Ranking 4 shapes of H₆⁵⁺

Shape I: Sites 1–6 are fixed in the xy plane at (0,0), (1,0), (1,1), (1,2), (2,2) and (3,2), in units of 1.6.
Shape II: Sites 1–6 are fixed in the xy plane at (0,0), (0,1), (1,0), (1,1), (2,1) and (2,2), in units of 1.6.
Shape III: Sites 1–6 are fixed in the xy plane at (0,0), (0,1), (1,1), (1,2), (2,2) and (3,2), in units of 1.6.
Shape IV: Sites 1–6 are fixed in the xy plane at (0,0), (1,0), (1,1), (2,1), (3,1) and (4,1), in units of 1.6.
Each site holds a proton. An electron in ℝ³ has H = −½Δ − Σ Zᵢ/rᵢ in atomic units, Zᵢ being the 6 charges and rᵢ its distances to them. How do I, II, III and IV rank by the ground energy E, and by E + U with the nuclear repulsion U?

Bounds are rounded outwards (lower ones down, upper ones up). Differences and the percentage come from the printed bounds.

First, each one's point group, its repulsion, and the upper bound from an atomic orbital exp(−Zᵢrᵢ) on the best site:
I (Cs): U = 5/1.6 + 2/√5.12 + 2/3.2 + 3/√12.8 + 2/√20.48 + 1/√33.28 is in [6.0876, 6.0877]. Site 3 feels the potential 2/1.6 + 2/2.26 + 1/3.58 ≈ 2.41, and gives E ≤ −2.74.
II (Cs): U = 6/1.6 + 4/√5.12 + 1/3.2 + 3/√12.8 + 1/√20.48 is in [6.8897, 6.8898]. Site 4 feels the potential 3/1.6 + 2/2.26 ≈ 2.76, and gives E ≤ −3.02.
III (Cs): U = 5/1.6 + 3/√5.12 + 1/3.2 + 3/√12.8 + 1/√20.48 + 1/√25.6 + 1/√33.28 is in [6.1938, 6.1939]. Site 3 is as in I.
IV (Cs): U = 5/1.6 + 2/√5.12 + 2/3.2 + 2/√12.8 + 1/4.8 + 2/√25.6 + 1/√43.52 is in [5.9481, 5.9482]. Site 4 feels the potential 2/1.6 + 1/2.26 + 1/3.2 + 1/3.58 ≈ 2.28, and gives E ≤ −2.63.

By Lieb's monotonicity theorem, E can't fall if none of the 15 distances shrinks.
E(II) ≤ E(I): sending II's sites 1–6 to I's 2, 1, 3, 4, 5, 6 stretches R₁₄ from 2.26 to 3.2, R₂₄ from 1.6 to 3.58, R₂₅ from 3.2 to 4.53, R₂₆ from 3.58 to 5.77 and R₄₆ from 2.26 to 3.2.
E(II) ≤ E(III): sending II's sites 1–6 to III's 2, 1, 3, 4, 5, 6 stretches R₁₆ from 4.53 to 5.06, R₂₄ from 1.6 to 3.58, R₂₅ from 3.2 to 4.53, R₂₆ from 3.58 to 5.77 and R₄₆ from 2.26 to 3.2.
E(III) ≤ E(IV): going from one to the other stretches R₁₅ from 4.53 to 5.06, R₁₆ from 5.77 to 6.60, R₃₅ from 2.26 to 3.2 and R₃₆ from 3.58 to 4.8.

Write E = −k²/2. Relative to −½Δ + k²/2, each k/rᵢ has the eigenvalue 1/n on the nth shell of Sturmians (hydrogen orbitals with exponent k) about its site. Raising these to 1/(N+1) past shell N can only strengthen the attraction, and dropping them only weaken it, so finite matrices enclose E (Birman–Schwinger). The table has these enclosures, and how many of the 6 pairs they order.
N | I | II | III | IV | by E | by E+U | time
2 | [−3.88, −1.86] | [−3.99, −2.17] | [−3.91, −1.93] | [−3.89, −1.86] | 0 | 0 | 60 ms
4 | [−3.07, −2.62] | [−3.37, −3.07] | [−3.14, −2.69] | [−3.07, −2.54] | 0 | 3 | 80 ms
6 | [−2.984, −2.895] | [−3.319, −3.270] | [−3.053, −2.956] | [−2.95, −2.80] | 4 | 3 | 0.2 s
8 | [−2.970, −2.942] | [−3.311, −3.293] | [−3.039, −3.010] | [−2.925, −2.881] | 6 | 6 | 0.9 s
10 | [−2.966, −2.952] | [−3.3073, −3.2984] | [−3.035, −3.021] | [−2.919, −2.900] | 6 | 6 | 3.4 s

With the best bounds above, the differences in E are III − II in [0.263, 0.287], I − III in [0.055, 0.083] and IV − I in [0.033, 0.066]. So II < III < I < IV. The widest enclosure is 5.0% of the least difference between II and IV, 0.3794. The differences in E + U are I − IV in [0.073, 0.107], III − I in [0.023, 0.052] and II − III in [0.409, 0.433]. So IV < I < III < II.